The scattering parameter of the tail 1/r⁶ + 2/r⁸ + 5/r¹⁰ outside a hard core in two dimensions, |m| = 1, bounded by its Born series

In the continuum in two dimensions, H = −∇² + g v(r) (ħ = 1, mass ½), with v(r) = 1/r⁶ + 2/r⁸ + 5/r¹⁰ outside a hard core at r = 1, where the wavefunction vanishes. At zero energy and |m| = 1 the radial function R approaches r − a/r. How tightly do N Born terms confine a at g = 60 and g = −10.1, and what changes with v divided by r²?

Bounds are rounded outwards (lower ones down, upper ones up), as is the limit on the eigenvalues x, but coefficients in formulas go to the nearest. Percentages, except shares of μ, come from the printed numbers.

Expand r R = Σ(−g)ⁿfₙ from the free solution f₀ = r² − 1. Later orders are bounded and solve −fₙ₊₁″ + fₙ₊₁′/r = v fₙ with fₙ₊₁(1) = 0. Then a = 1 + m₀g − m₁g² + m₂g³ − …, with mₙ = fₙ₊₁(∞).

v f₀ = 1/r⁴ + 1/r⁶ + 3/r⁸ − 5/r¹⁰
f₁ = 1/6 − 1/(8r²) − 1/(24r⁴) − 1/(16r⁶) + 1/(16r⁸)
m₀ = 1/6 ≈ 0.1666667
v f₁ = 1/(6r⁶) + 5/(24r⁸) + 13/(24r¹⁰) − 37/(48r¹²) − 13/(48r¹⁴) − 3/(16r¹⁶) + 5/(16r¹⁸)
f₂ = 23/2240 − 1/(144r⁴) − 5/(1152r⁶) − 13/(1920r⁸) + 37/(5760r¹⁰) + 13/(8064r¹²) + 3/(3584r¹⁴) − 5/(4608r¹⁶)
m₁ = 23/2240 ≈ 0.01026786
v f₂ = 23/(2240r⁶) + 23/(1120r⁸) + 179/(4032r¹⁰) − 7/(384r¹²) − 289/(5760r¹⁴) − 83/(2880r¹⁶) − 391/(20160r¹⁸) + 389/(10752r²⁰) + 31/(3584r²²) + 65/(32256r²⁴) − 25/(4608r²⁶)
f₃ = 36503/41513472 − 23/(53760r⁴) − 23/(53760r⁶) − 179/(322560r⁸) + 7/(46080r¹⁰) + 289/(967680r¹²) + 83/(645120r¹⁴) + 391/(5806080r¹⁶) − 389/(3870720r¹⁸) − 31/(1576960r²⁰) − 65/(17031168r²²) + 25/(2875392r²⁴)
m₂ = 36503/41513472 ≈ 0.0008793049
m₃ ≈ 0.00007859052, m₄ ≈ 7.083941×10⁻⁶, m₅ ≈ 6.397304×10⁻⁷, m₆ ≈ 5.779749×10⁻⁸

These are moments of a positive measure μ on the eigenvalues x of the Birman–Schwinger kernel K = √v (−∇²)⁻¹ √v, and a − 1 = ∫ g dμ/(1 + gx). Here Tr K = 7/48 ≈ 0.14583 and Tr K² = 59/6720 ≈ 0.0087798, which exceeds each x², so 0 < x < 1/10.6. For g > −10.6, Jensen's inequality for dμ shows that 1 + (g/6)/(1 + 69g/1120) is below a for repulsion and above it for attraction. For x dμ it gives a ≤ 1 + g/6 − (23g²/2240)/(1 + 0.0856367g). For (1 − 10.6x)dμ, whose mean is (m₁ − 10.6m₂)/(m₀ − 10.6m₁) ≈ 0.0163802, it gives a ≥ 1 + 0.0699776g/(1 + 0.0163802g) + 0.0966891g/(1 + 5g/53). With m₀m₂ − m₁² ≈ 0.000041122, m₀m₃ − m₁m₂ ≈ 4.0698×10⁻⁶ and m₁m₃ − m₂² ≈ 3.3779×10⁻⁸, the two-point Gauss rule sharpens the first formula to 1 + (g/6 + 0.00622717g²)/(1 + 0.0989701g + 0.000821439g²). Decimals are shown rounded, while these formulas, the Born sums and the bounds use unrounded ones. The tables use such rules for N moments, fixing nodes at the ends of the range as needed (Radau, Lobatto), and gaps are relative to a − 1 as found by direct integration.

At g = 60 the series diverges, its radius being below m₀/m₁ ≈ 16.23:
N | Born sum | lower | upper | gap
1 | 11.00 | 2.50 | 11.00 | 249%
2 | −25.96 | 3.12 | 5.46 | 69%
3 | 164.0 | 3.98 | 4.98 | 29%
4 | −854.6 | 4.27 | 4.72 | 13%
5 | 4654 | 4.31 | 4.446 | 4.0%
6 | −25190 | 4.4096 | 4.439 | 0.86%
7 | 136600 | 4.4107 | 4.41574 | 0.15%
Direct integration (uncertified) gives 4.41497, so the upper bound has 68% of the slack at N = 4.

At g = −10.1 the sector has no bound state, since 10.1 < 10.6:
N | Born sum | lower | upper | gap
1 | −0.6833 | −34.7 | −0.6 | 263%
2 | −1.731 | −22.9 | −3.4 | 150%
3 | −2.637 | −20.6 | −8.4 | 94%
4 | −3.455 | −19.1 | −11.44 | 59%
5 | −4.199 | −16.0 | −11.932 | 31%
6 | −4.878 | −12.58 | −11.9680 | 4.7%
7 | −5.498 | −12.004 | −11.969852 | 0.26%
Direct integration (uncertified) gives −11.969919, so the four-term sum misses by 66% and the Gauss rule by 4.1%.

With v divided by r²:
v f₀ = 1/r⁶ + 1/r⁸ + 3/r¹⁰ − 5/r¹²
f₁ = 7/120 − 1/(24r⁴) − 1/(48r⁶) − 3/(80r⁸) + 1/(24r¹⁰)
m₀ = 7/120 ≈ 0.05833333
v f₁ = 7/(120r⁸) + 7/(60r¹⁰) + 1/(4r¹²) − 5/(48r¹⁴) − 23/(80r¹⁶) − 11/(80r¹⁸) − 5/(48r²⁰) + 5/(24r²²)
f₂ = 2129/831600 − 7/(5760r⁶) − 7/(4800r⁸) − 1/(480r¹⁰) + 5/(8064r¹²) + 23/(17920r¹⁴) + 11/(23040r¹⁶) + 1/(3456r¹⁸) − 1/(2112r²⁰)
m₁ = 2129/831600 ≈ 0.002560125
m₂ = 174079/1257984000, m₃ ≈ 7.701946×10⁻⁶
Now Tr K = 7/80 = 0.0875 and Tr K² = 3713/1108800 ≈ 0.0033487, so 0 < x < 1/17.2. For g > −17.2, 1 + 0.0182508g/(1 + 0.0125882g) + 0.0400826g/(1 + 5g/86) ≤ a ≤ 1 + 7g/120 − (2129g²/831600)/(1 + 0.0540518g). At g = 60 that is 2.159 ≤ a ≤ 2.328, around the integrated 2.230, a gap of 14% instead of 29%. The Gauss rule 1 + (7g/120 + 0.00109123g²)/(1 + 0.0625947g + 0.000374931g²) gives a ≥ 2.216. Numerically, the largest x is 1/17.84 instead of 1/11.07, and its share of μ 75% instead of 64%.